Free energy of the Ising antiferromagnet in a field on the king's-move lattice

The infinite king's-move lattice has a site at each integer (x,y). Bonds join sites that differ by (1,0), (0,1), (1,−1) or (1,1). Each site has a spin + or −, and δᵢⱼ is 1 for equal spins and 0 otherwise, while uᵢ is 1 for + and 0 for −. The Boltzmann weight has a factor (2/3)^δᵢⱼ for each bond and (4/3)^uᵢ for each site. Up to a shift of the energy's zero, that is H = −ΣJσᵢσⱼ − hΣσᵢ with βJ = −0.203 and βh = 0.144. Z sums these weights on a box of N sites with free boundaries. Bound p = lim (ln Z)/N, which is −βf per site.

Bounds are rounded outwards (lower ones down, upper ones up). Gaps and percentages come from the printed numbers, unless stated otherwise.

Give the states +, − independent probabilities (9/17, 8/17) on every site. By Gibbs–Bogoliubov, p is at least any state's entropy plus its mean log weight, here 0.6914 + 2.0069 ln(2/3) + (9/17) ln(4/3), so p ≥ 0.0299.

Order the sites by y, then x, and write the weight as a product of one factor W per site, which depends on that site and on a few earlier ones, its shield. Summing over the last site turns its W into a number R(shield), and so on backwards, so each site multiplies Z by between min R and max R. Moving a positive factor from some sites in one W to their translates in another leaves p unchanged, and can make R more even. Site 0 is the origin, and its shield is the first k of 1, 2, … = (−1,0), (1,−1), (0,−1), (−1,−1), (2,−1), (−2,0), (3,−1), (−3,0), (4,−1), (−4,0), (5,−1), (−5,0).

With nothing moved, only the sites that interact with site 0 matter.
W = (2/3)^(δ₀₁ + δ₀₂ + δ₀₃ + δ₀₄) · (4/3)^u₀, so R(++++) = 64/243 + 1 = 307/243, R(+++−) = R(++−+) = R(+−++) = R(−+++) = 32/81 + 2/3 = 86/81, R(+−−−) = R(−+−−) = R(−−+−) = R(−−−+) = 8/9 + 8/27 = 32/27, R(−−−−) = 4/3 + 16/81 = 124/81, and otherwise R = 28/27.
Hence 28/27 ≤ e^p ≤ 124/81, and 0.036 ≤ p ≤ 0.426.

At k = 4, move factors from 2,3 to 0,1; 3,4 to 0,1; 2 to 0; 3 to 0 and 4 to 0.
W = (2/3)^(δ₀₁ + δ₀₂ + δ₀₃ + δ₀₄) · (4/3)^u₀ · (10/9)^(2δ₀₁ − δ₂₃ − δ₃₄) · (23/24)^(2u₀ − u₂ − u₄) · (42/43)^(u₀ − u₃), so R(++++) = 1.166, R(+++−) = R(+−++) = 1.062, R(++−+) = 0.476 + 0.726 = 1.202, R(++−−) = R(+−−+) = 0.6163 + 0.4174 ≈ 1.034, R(+−+−) = 1.127, R(+−−−) = 1.037, R(−+++) = 1.063, R(−++−) = R(−−++) = 1.039, R(−+−+) = 1.176, R(−+−−) = R(−−−+) = 1.092, R(−−+−) = 1.191, R(−−−−) = 1.166.
Hence, rounding outwards, 1.033 ≤ e^p ≤ 1.203, and 0.032 ≤ p ≤ 0.185.

Next, arbitrary moved factors are optimized for each side separately, the lower one by a local search. The upper bound is then the Markov entropy decomposition, which replaces the entropy per site by that of a site given its shield. Gaps are relative to Δ = p − 0.0261, the gain over uniformly random states, which is 0.0653 at the midpoint of the best bounds.
k | shield states | p ≥ | p ≤ | gap/Δ | time
4 | 16 | 0.059 | 0.122 | 96% | 0.1 s
5 | 32 | 0.064 | 0.122 | 89% | 0.1 s
6 | 64 | 0.083 | 0.099 | 25% | 0.1 s
7 | 128 | 0.0884 | 0.0944 | 9.2% | 0.2 s
8 | 256 | 0.0893 | 0.0934 | 6.3% | 0.2 s
9 | 512 | 0.0900 | 0.0927 | 4.1% | 0.3 s
10 | 1,024 | 0.0905 | 0.0922 | 2.6% | 0.9 s
11 | 2,048 | 0.09103 | 0.09170 | 1.0% | 4 s
12 | 4,096 | 0.09111 | 0.09163 | 0.80% | 15 s

Adding (−2,0) at k = 6 divides the gap by 3.6, while adding (2,−1) at k = 5 removes 7.9% of it. The Bethe approximation, 0.1112, lies 30% of Δ above the best upper bound. At k = 9, the upper bound is 0.426 with nothing moved, 0.3262 with one-site factors, 0.0940 with pairs, 0.0938 with triples and 0.0927 with four-site factors, as with all factors. Leaving one site that doesn't interact with site 0 out of the k = 9 shield raises the unrounded upper bound by these shares of Δ: (2,−1) 25%, (−2,0) 44%, (3,−1) 8.9%, (−3,0) 2.3%, (4,−1) 1.1%.

The local distribution that attains the k = 12 upper bound has, uncertified, ⟨δᵢⱼ⟩ = 0.432 and ⟨uᵢ⟩ = 0.525, against 0.502 and 0.529 in the product state. With the weight (4/3)^(uᵢ) changed to w^(uᵢ), w = 80/63 gives p ≤ 0.06611 and w = 7/5 gives p ≤ 0.11735. As p is convex in ln w, with slope ⟨uᵢ⟩, chords to p ≥ 0.09111 prove 0.512 ≤ ⟨uᵢ⟩ ≤ 0.538, averaged over sites.